Bounding an observable with 2-RDM conditions: one B=N bond and one C–N σ bond of the molecule C=C1NB1C

The molecule C₃H₆BN (SMILES C=C1NB1C, with its heavy atoms numbered from the left). Bond lengths in Å: C2–N 1.41; N–B 1.37. We keep 6 electrons in 6 localized RHF/6-31G orbitals, and freeze the other 30. Filled in the mean field: 1 = σ(C2–N), 2 = σ(N–B), 3 = π(N–B). Empty: 4 = π*(N–B), 5 = σ*(C2–N), 6 = σ*(N–B).

H = Σ h_pq E_pq + ½ Σ (pq|rs)(E_pq E_rs − δ_qr E_ps), where E_pq = a_p†a_q + b_p†b_q, and a and b annihilate up and down electrons. Our bounds are for this finite model, defined by these rounded integrals, with h_pq = h_qp, (pq|rs) = (qp|rs) = (rs|pq) and all others zero. Repulsion integrals under 10 were replaced by their mean field. All energies are in millihartree.
h11 = −3690, h22 = −3477, h33 = −3033, h44 = −1999, h55 = −2394, h66 = −2180, h12 = −320, h15 = 457, h16 = −180, h25 = 29, h26 = −443, h34 = −373, h56 = 33
(11|11) = 745, (11|22) = 516, (11|33) = 524, (11|44) = 371, (11|55) = 668, (11|66) = 471, (22|22) = 723, (22|33) = 540, (22|44) = 425, (22|55) = 477, (22|66) = 605, (33|33) = 546, (33|44) = 381, (33|55) = 478, (33|66) = 472, (44|44) = 468, (44|55) = 350, (44|66) = 458, (55|55) = 670, (55|66) = 435, (66|66) = 583
(12|12) = 39, (13|13) = 50, (14|14) = 10, (15|15) = 161, (16|16) = 24, (23|23) = 50, (24|24) = 15, (25|25) = 30, (26|26) = 129, (34|34) = 73, (35|35) = 19, (36|36) = 22, (46|46) = 39, (56|56) = 15
(11|15) = −56, (11|16) = 61, (11|25) = −29, (11|26) = 87, (11|34) = 91, (11|56) = −12, (22|12) = 61, (22|15) = −115, (22|16) = 29, (22|25) = 10, (22|26) = 103, (22|34) = 59, (33|12) = 25, (33|15) = −105, (33|16) = 31, (33|26) = 94, (33|34) = 92, (44|12) = 35, (44|15) = −32, (44|26) = −30, (44|34) = −34, (55|16) = 49, (55|25) = −27, (55|26) = 83, (55|34) = 81, (66|12) = 59, (66|15) = −86, (66|16) = 18, (66|26) = 31, (66|34) = 14
(12|15) = −19, (12|16) = 10, (12|25) = −17, (12|34) = −10, (12|56) = −14, (13|14) = 19, (13|23) = 26, (13|35) = −22, (13|45) = −11, (13|46) = 19, (14|35) = −10, (15|16) = −15, (15|25) = −28, (15|26) = −59, (15|34) = −45, (15|56) = 18, (16|25) = −12, (16|26) = 29, (16|34) = 19, (16|56) = −13, (23|36) = 11, (23|46) = 31, (24|36) = 16, (24|46) = −13, (25|26) = 16, (25|34) = 11, (25|56) = 12, (26|34) = 73, (35|45) = 10

We want two-sided bounds on A = n4 + n5 + n6, the number of electrons excited into π*(N–B), σ*(C2–N) and σ*(N–B), in the lowest singlet. Which conditions matter for it? The variational 2-RDM (two-electron reduced density matrix) lower bound, or bootstrap, is a semidefinite program. Its unknowns are the one- and two-body moments (expectation values), and it minimizes ⟨H⟩ under conditions that the true state meets. The moments that it finds, the minimizer, need not be those of any state. They can be taken real, and averaged over spin rotations and the changes of orbitals' signs that leave H unchanged. We start with the sum rules ⟨N⟩ = 6, ⟨E_pq N⟩ = 6⟨E_pq⟩ and ⟨S²⟩ = 0, and with ⟨O†O⟩ ≥ 0 for every O that removes two electrons (the P condition), adds two (Q) or moves one (G). To bound A, we minimize ⟨A⟩ or ⟨−A⟩ instead, with the ceiling ⟨H⟩ ≤ −12388.76, which is just above the energy of the trial state. At each step we try further conditions, going on to larger ones, up to a limit, if none gains much. We shortlist them by their results, and from that list keep the cheapest that narrows the range at least half as much as the best. Tables also give the gain in the energy bound.

For orbital 1, say, α1 = a1†a1, β1 = b1†b1, α1′ = 1 − α1, n1 = E11, m1 = 2 − n1, S1 is its spin, and z1, s1 and d1 project on zero, single and double occupation. A configuration lists the number of electrons in each orbital. We compare with a trial state, here the lowest singlet eigenvector, at −12388.767. Its main configurations, with their weights rounded down, are 222000 97.4%, 211101 0.52%, 022020 0.50%, 220200 0.46%, 202002 0.29%, 221100 0.21%. Numbers are computed in floating point unless they are called proved. Proved bounds are rounded outwards. Unproved energies and gains can be off by 1 in their last digit, as we round them so that they add up. Working uses the printed numbers, an expectation value given without working uses the unrounded moments, and a 0 may be a small number rounded.

The trial state has ⟨A⟩ = 0.0498. Adding λA to H, made Hermitian, would change its energy by λ⟨A⟩ − ½χλ² to second order, with χ = 0.136 per hartree. So actual states with a small extra energy g can shift ⟨A⟩ by about √(2χg). P, Q and G bound the energy by −12391.081, which is g = 2.321 below the ceiling, and that suggests a range of ±0.0251. Diagonalizing H + λA for all λ shows that actual singlet states within that g shift it by −0.0214 and +0.0293 at most.

Step 1. The range is 0.0314 to 0.0853, a width of 0.0539. We always look at the end that is further from the trial state's value. Here that is the upper end, the minimizer of ⟨−A⟩. We show a few of the moments, rounded, in units of 10⁻⁴. We mostly pick ones that differ a lot from the trial state's, or that A or a test below depends on.
moment | meaning | trial state | minimizer
n4 | electrons in π*(N–B) | 196 | 426
n5 | electrons in σ*(C2–N) | 163 | 229
n6 | electrons in σ*(N–B) | 139 | 199
m1n5 | holes in σ(C2–N) times electrons in σ*(C2–N) | 254 | 386
m3n4 | holes in π(N–B) times electrons in π*(N–B) | 293 | 654
E43 | an electron from π(N–B) to π*(N–B) | −581 | −1015
E51² | a pair from σ(C2–N) to σ*(C2–N) | −1421 | −1785
Against the trial state, the minimizer changes the terms of H that move no electrons by +25.98. Among the others, it saves most on moving a pair from σ(C2–N) to σ*(C2–N) (−5.85), then a pair from π(N–B) to π*(N–B) (−4.75), then two electrons from σ(N–B) and π(N–B) to π*(N–B) and σ*(N–B) (−4.71).
With K = n4 + n5 + n6 electrons excited, ⟨K(K − 1)⟩/⟨K⟩ would be 1 for double excitations alone. It is 1.00 in the trial state and 1.28 in the minimizer, whose excitations come in larger bunches.

In the first two steps we search separately for broken equations ⟨[H, E_pq]⟩ = 0, and may reserve a numbered test for one of them, even if other kinds of test promise more. To find the other numbered tests, we scan thousands of simple inequalities at the minimizer, and pick a few that it breaks, favouring short ones with a large estimated gain.

(1) An eigenstate's energy doesn't change to first order when π(N–B) is rotated into π*(N–B), so ⟨[H, E43]⟩ = 0. We write out the commutator's largest terms, with the moments as plain numbers, and add the others last.
⟨[H, E43]⟩ = ⟨554 E43 − 126 E43² − 124 E62E43 + 73 E51E43 + 63 m3n4 − 124 E62E34 − 92 m3 + …⟩ = 554(−0.1015) − 126(−0.2019) − 124(−0.1669) + 73(0.0735) + 63(0.0654) − 124(0.0329) − 92(0.0418) + (−4.73) ≈ −13.27, which is impossible.

(2) X = α1′ + α4 + β4 − α3′ − β3′ takes integer values, so X(X − 1) ≥ 0.
⟨½X(X − 1)⟩ = ⟨α3′ + β3′ − α1′α3′ − α1′β3′ + α1′α4 + α1′β4 + α3′β3′ − α3′α4 − β3′α4 − α3′β4 − β3′β4 + α4β4⟩ = 209 + 209 − 19 − 20 + 12 + 11 + 123 − 203 − 124 − 124 − 203 + 116 = −13, which is impossible. The trial state gives 8.5.

Erdahl's T1 condition is ⟨O†O + OO†⟩ ≥ 0 for any sum O of products of three annihilators. The three-body terms cancel.
(3) This tests the amplitude for moving two electrons from σ(C2–N) and σ*(C2–N) to σ(N–B) and σ*(N–B) with the T1 operators u = a1b2a5, v = b1a2a5 and w = a2b2a6, writing (u,v) for ⟨u†v + vu†⟩.
(u,u) = ⟨α1β2α5 + α1′β2′α5′⟩ = ⟨α5 + α1′β2′ − α1′α5 − β2′α5⟩ = 114 + 28 − 102 − 33 = 7
(v,v) = ⟨β1α2α5 + β1′α2′α5′⟩ = ⟨α5 + β1′α2′ − β1′α5 − α2′α5⟩ = 114 + 28 − 91 − 32 = 19
(w,w) = ⟨α2β2α6 + α2′β2′α6′⟩ = ⟨α6 + α2′β2′ − α2′α6 − β2′α6⟩ = 100 + 51 − 94 − 52 = 5
(u,v) = ⟨−a1†b2†b1a2⟩ = −11
(u,w) = ⟨a2†a6†a5a1⟩ = −1
(v,w) = ⟨−a6†b2†b1a5⟩ = −17
For O = u + v + w, (O,O) = 7 + 19 + 5 + 2(−11) + 2(−1) + 2(−17) = −27, which is impossible. The trial state gives 14.3.

T2 is like T1, but for products of a creator followed by two annihilators. Braces limit O to some orbitals. Three sets in braces give the orbitals for each of O's three factors. We can ask that a few orbitals have a positive reduced density matrix, with only the electron numbers and spins that the other orbitals can complete. Its higher moments are new unknowns, shared with any other condition on those orbitals. The Brillouin conditions are ⟨[H, E_pq]⟩ = 0, which holds in any eigenstate.
A condition's cost is its number of Lagrange multipliers: one for an equation or inequality, and r(r + 1)/2 for each spin block with r rows, which makes 2034 for P, Q and G.
To search for good orbitals for a type of condition, we estimate the gains of many choices for the end that we look at, solve with up to three of the most promising, and list the best for that end. Other candidates may just take the orbitals of a numbered test. In all we solve with 15 conditions, and list 9.
condition | cost | energy gain | least ⟨A⟩ | greatest ⟨A⟩ | width
(1) alone | 1 | 0.000 | 0.0317 | 0.0844 | 0.0527
(2) alone | 1 | 0.011 | 0.0314 | 0.0851 | 0.0537
(3) alone | 1 | 0.075 | 0.0317 | 0.0847 | 0.0530
(3) with any coefficients | 6 | 0.084 | 0.0317 | 0.0847 | 0.0530
Brillouin conditions | 15 | 0.000 | 0.0317 | 0.0843 | 0.0526
T1 on {1,5,6} | 37 | 0.126 | 0.0318 | 0.0842 | 0.0524
density matrix of {1,5,6} | 105 | 0.352 | 0.0326 | 0.0821 | 0.0495
density matrix of {1,3,4} | 105 | 0.035 | 0.0315 | 0.0849 | 0.0534
T2 on {2,5,6}†{5}{1,2,5} | 141 | 0.322 | 0.0326 | 0.0826 | 0.0500
The Brillouin conditions close 0% of the energy gap, and 2% of the range. We keep the density matrix of {1,5,6}.

Step 2. We look at the upper end, the minimizer of ⟨−A⟩.
moment | meaning | trial state | minimizer
d5 | σ*(C2–N) doubly occupied | 64 | 95
n4 | electrons in π*(N–B) | 196 | 404
n5 | electrons in σ*(C2–N) | 163 | 225
n6 | electrons in σ*(N–B) | 139 | 192
m1n5 | holes in σ(C2–N) times electrons in σ*(C2–N) | 254 | 374
⟨K(K − 1)⟩/⟨K⟩ is 1.24, against 1.00 in the trial state.

(4) The spin of π(N–B) can couple to σ*(C2–N) only while that holds one electron, and S3·S5 is −¾ in a singlet and ¼ in a triplet. So S3·S5 ≤ ¼ s5.
⟨¼ s5 − S3·S5⟩ = ¼(34) − 12 = −3.5, which is impossible. The trial state gives 4.5.

(5) This tests the amplitude for moving two electrons from σ(N–B) and σ*(C2–N) to σ(C2–N) and σ*(N–B) with the T1 operators u = a1b5a6, v = a1a5b6 and w = a2a5b5.
(u,u) = ⟨α1β5α6 + α1′β5′α6′⟩ = ⟨α1′ − α1′β5 − α1′α6 + β5α6⟩ = 101 − 87 − 15 + 18 = 17
(v,v) = ⟨α1α5β6 + α1′α5′β6′⟩ = ⟨α1′ − α1′α5 − α1′β6 + α5β6⟩ = 101 − 100 − 17 + 18 = 2
(w,w) = ⟨α2α5β5 + α2′α5′β5′⟩ = ⟨α2′ − α2′α5 − α2′β5 + α5β5⟩ = 108 − 24 − 24 + 95 = 155
(u,v) = ⟨−a5†b6†b5a6⟩ = −4
(u,w) = ⟨−a1†a6†a5a2⟩ = −60
(v,w) = ⟨a1†b6†b5a2⟩ = 26
For O = 4u − 3v + 2w, (O,O) = 16(17) + 9(2) + 4(155) − 24(−4) + 16(−60) − 12(26) = −266, which is impossible. The trial state gives 38.

Doublet or quartet limits O to that spin. A triangle inequality says that the probabilities of an occupation pattern on three spin orbitals and of its opposite have a nonnegative sum.
We solve with 24 conditions, and list 10. From a long list like this one we also drop some at random, but never the best of all for that end.
condition | cost | energy gain | least ⟨A⟩ | greatest ⟨A⟩ | width
(4) alone | 1 | 0.000 | 0.0326 | 0.0820 | 0.0494
(5) with any coefficients | 6 | 0.140 | 0.0331 | 0.0806 | 0.0475
Brillouin conditions | 15 | 0.000 | 0.0329 | 0.0811 | 0.0482
density matrix of {3,5} | 15 | 0.000 | 0.0326 | 0.0820 | 0.0494
quartet T2 on {5,6}†{1,5}{2,5} | 21 | 0.167 | 0.0333 | 0.0806 | 0.0473
density matrix of {1,2,6} | 105 | 0.120 | 0.0329 | 0.0806 | 0.0477
T1 on {1,2,5,6} | 220 | 0.411 | 0.0342 | 0.0778 | 0.0436
all triangle inequalities | 440 | 0.000 | 0.0326 | 0.0821 | 0.0495
T2 on {1,5}†{1,5,6}{2,5,6} | 484 | 0.379 | 0.0342 | 0.0785 | 0.0443
T1 on {1,2,3}{1,3,5}{2,5,6} | 583 | 0.516 | 0.0346 | 0.0767 | 0.0421
We keep T1 on {1,2,5,6}.

Step 3. We look at the upper end, the minimizer of ⟨−A⟩.
moment | meaning | trial state | minimizer
n4 | electrons in π*(N–B) | 196 | 375
n5 | electrons in σ*(C2–N) | 163 | 219
n6 | electrons in σ*(N–B) | 139 | 184
z3 | π(N–B) empty | 52 | 116
m3n4 | holes in π(N–B) times electrons in π*(N–B) | 293 | 566
⟨K(K − 1)⟩/⟨K⟩ is 1.19, against 1.00 in the trial state.

(6) This tests the amplitude for moving two electrons from σ(C2–N) and π*(N–B) to π(N–B) and σ*(C2–N) with the T1 operators u = a3a4b5, v = a2b5a6 and w = a1a4b4.
(u,u) = ⟨α3α4β5 + α3′α4′β5′⟩ = ⟨α3′ − α3′α4 − α3′β5 + α4β5⟩ = 187 − 177 − 28 + 20 = 2
(v,v) = ⟨α2β5α6 + α2′β5′α6′⟩ = ⟨α2′ − α2′β5 − α2′α6 + β5α6⟩ = 105 − 22 − 86 + 19 = 16
(w,w) = ⟨α1α4β4 + α1′α4′β4′⟩ = ⟨α1′ − α1′α4 − α1′β4 + α4β4⟩ = 97 − 14 − 16 + 106 = 173
(u,v) = ⟨−a2†a6†a4a3⟩ = 6
(u,w) = ⟨a3†b5†b4a1⟩ = 27
(v,w) = 0
For O = 6u − 2v − w, (O,O) = 36(2) + 4(16) + 173 − 24(6) − 12(27) + 4(0) = −159, which is impossible. The trial state gives 73.

(7) W = 8 S3·S4 + 3 S2·S3 vanishes unless π(N–B) has an unpaired electron. If only orbital 4 has one too, W ≥ −6, and if only 2 has, W ≥ −9/4. If both have, W is 11/4 in the quartet and −25/4 or ¾ in the doublets. So W ≥ −(25/4) s3.
⟨(25/4) s3 + 8 S3·S4 + 3 S2·S3⟩ = (25/4)(141) + 8(−107) + 3(−27) ≈ −56, which is impossible. The trial state gives 39.

T2′ extends T2 by letting each of its two squares add its own single annihilators, on any of the same orbitals, to O.
We solve with 22 conditions, and list 10.
condition | cost | energy gain | least ⟨A⟩ | greatest ⟨A⟩ | width
(6) alone | 1 | 0.021 | 0.0343 | 0.0774 | 0.0431
(7) alone | 1 | 0.025 | 0.0344 | 0.0776 | 0.0432
(6) with any coefficients | 6 | 0.026 | 0.0343 | 0.0774 | 0.0431
Brillouin conditions | 15 | 0.000 | 0.0345 | 0.0770 | 0.0425
density matrix of {1,2,5} | 105 | 0.065 | 0.0346 | 0.0773 | 0.0427
(7) for every choice of orbitals | 120 | 0.025 | 0.0344 | 0.0776 | 0.0432
T1 on {1,3}{1,2,3}{4,5,6} | 345 | 0.410 | 0.0364 | 0.0738 | 0.0374
T2′ on {1,5}†{3,4}{1,2,5} | 673 | 0.104 | 0.0346 | 0.0765 | 0.0419
density matrix of {1,2,5,6} | 860 | 0.610 | 0.0371 | 0.0706 | 0.0335
T1 on {1,2,3,5,6} | 875 | 0.378 | 0.0359 | 0.0736 | 0.0377
We keep T1 on {1,3}{1,2,3}{4,5,6}.

Step 4. We look at the upper end, the minimizer of ⟨−A⟩.
moment | meaning | trial state | minimizer
n4 | electrons in π*(N–B) | 196 | 346
n5 | electrons in σ*(C2–N) | 163 | 209
n6 | electrons in σ*(N–B) | 139 | 182
m2n6 | holes in σ(N–B) times electrons in σ*(N–B) | 196 | 269
E43² | a pair from π(N–B) to π*(N–B) | −1369 | −1801
⟨K(K − 1)⟩/⟨K⟩ is 1.15, against 1.00 in the trial state.

(8) This tests the amplitude for moving a pair from σ(N–B) to π(N–B) with the T1 operators u = a2b2a6, v = a1b2a6 and w = a3b3a6.
(u,u) = ⟨α2β2α6 + α2′β2′α6′⟩ = ⟨α6 + α2′β2′ − α2′α6 − β2′α6⟩ = 91 + 50 − 86 − 49 = 6
(v,v) = ⟨α1β2α6 + α1′β2′α6′⟩ = ⟨α6 + α1′β2′ − α1′α6 − β2′α6⟩ = 91 + 22 − 9 − 49 = 55
(w,w) = ⟨α3β3α6 + α3′β3′α6′⟩ = ⟨α6 + α3′β3′ − α3′α6 − β3′α6⟩ = 91 + 99 − 22 − 33 = 135
(u,v) = ⟨−a2†a1β2′ + a2†a1α6⟩ = −6 + (−8) = −14
(u,w) = ⟨a3†b3†b2a2⟩ = 28
(v,w) = ⟨a3†b3†b2a1⟩ = −10
For O = 12u + 3v − 2w, (O,O) = 144(6) + 9(55) + 4(135) + 72(−14) − 48(28) − 12(−10) = −333, which is impossible. The trial state gives 278.

We solve with 28 conditions, and list 10.
condition | cost | energy gain | least ⟨A⟩ | greatest ⟨A⟩ | width
Brillouin conditions | 15 | 0.002 | 0.0366 | 0.0731 | 0.0365
T2 on {1,2} | 39 | 0.000 | 0.0364 | 0.0738 | 0.0374
T1 on {6}{2,3}{1,2,3} | 42 | 0.032 | 0.0366 | 0.0735 | 0.0369
T1 on {1,2,3,6} | 220 | 0.046 | 0.0366 | 0.0733 | 0.0367
T1 on {1,2,3,5,6} | 875 | 0.174 | 0.0372 | 0.0716 | 0.0344
T1 on {2,4,5}{2,4,5,6}{1,2,3,4,5} | 1264 | 0.248 | 0.0376 | 0.0704 | 0.0328
T2 on {1,4,5,6}†{4,5}{1,2,3,4,5} | 2486 | 0.077 | 0.0368 | 0.0728 | 0.0360
T2′ on {2,3,4,6}†{2,4,6}{2,3,4,6} | 2646 | 0.048 | 0.0366 | 0.0732 | 0.0366
all of T1 | 2695 | 0.577 | 0.0397 | 0.0654 | 0.0257
T2′ on {1,2,5,6} | 2928 | 0.243 | 0.0376 | 0.0706 | 0.0330
We keep all of T1.

Step 5. We look at the upper end, the minimizer of ⟨−A⟩.
moment | meaning | trial state | minimizer
m3 | holes in π(N–B) | 199 | 292
n4 | electrons in π*(N–B) | 196 | 288
n5 | electrons in σ*(C2–N) | 163 | 197
n6 | electrons in σ*(N–B) | 139 | 168
E43² | a pair from π(N–B) to π*(N–B) | −1369 | −1696

We solve with 26 conditions, and list 10.
condition | cost | energy gain | least ⟨A⟩ | greatest ⟨A⟩ | width
Brillouin conditions | 15 | 0.000 | 0.0399 | 0.0650 | 0.0251
density matrix of {1,2,3} | 105 | 0.000 | 0.0397 | 0.0654 | 0.0257
T1 on {1,2,3,4} | 220 | 0.000 | 0.0397 | 0.0654 | 0.0257
T2′ on {1,2,3} | 606 | 0.000 | 0.0397 | 0.0654 | 0.0257
quartet T2 on {1,2,5,6}†{3,4}{1,2,4,5,6} | 666 | 0.033 | 0.0399 | 0.0648 | 0.0249
density matrix of {1,2,5,6} | 860 | 0.123 | 0.0407 | 0.0633 | 0.0226
T1 on {1,2,3,4,5} | 875 | 0.000 | 0.0397 | 0.0654 | 0.0257
density matrices of {1,2,3,4} and {1,2,5,6} | 1720 | 0.137 | 0.0408 | 0.0630 | 0.0222
quartet T2 | 4095 | 0.057 | 0.0401 | 0.0644 | 0.0243
T2 on {1,2,4,5,6}†{4,5,6}{1,2,3,4,5,6} | 11010 | 0.065 | 0.0402 | 0.0643 | 0.0241
We keep the density matrix of {1,2,5,6}.

In one more step we solve with 17 conditions, but the one that we would keep narrows the range by only 4%. We stop without it.

For comparison, we add whole conditions to P, Q and G in place of ours.
condition | cost | energy gap | width | width with the Brillouin conditions too
all of T1 | 2695 | 0.564 | 0.0257 | 0.0251
all of T2′ | 30201 | 0.069 | 0.0091 | 0.0089

For the conditions that we kept, the Lagrange multipliers write A and −A as constants plus terms with nonnegative expectation values (sum-of-squares certificates, too long to print). Rounding them and the trial state, checking in exact arithmetic and rounding the result outwards proves 0.0406 ≤ ⟨A⟩ ≤ 0.0634.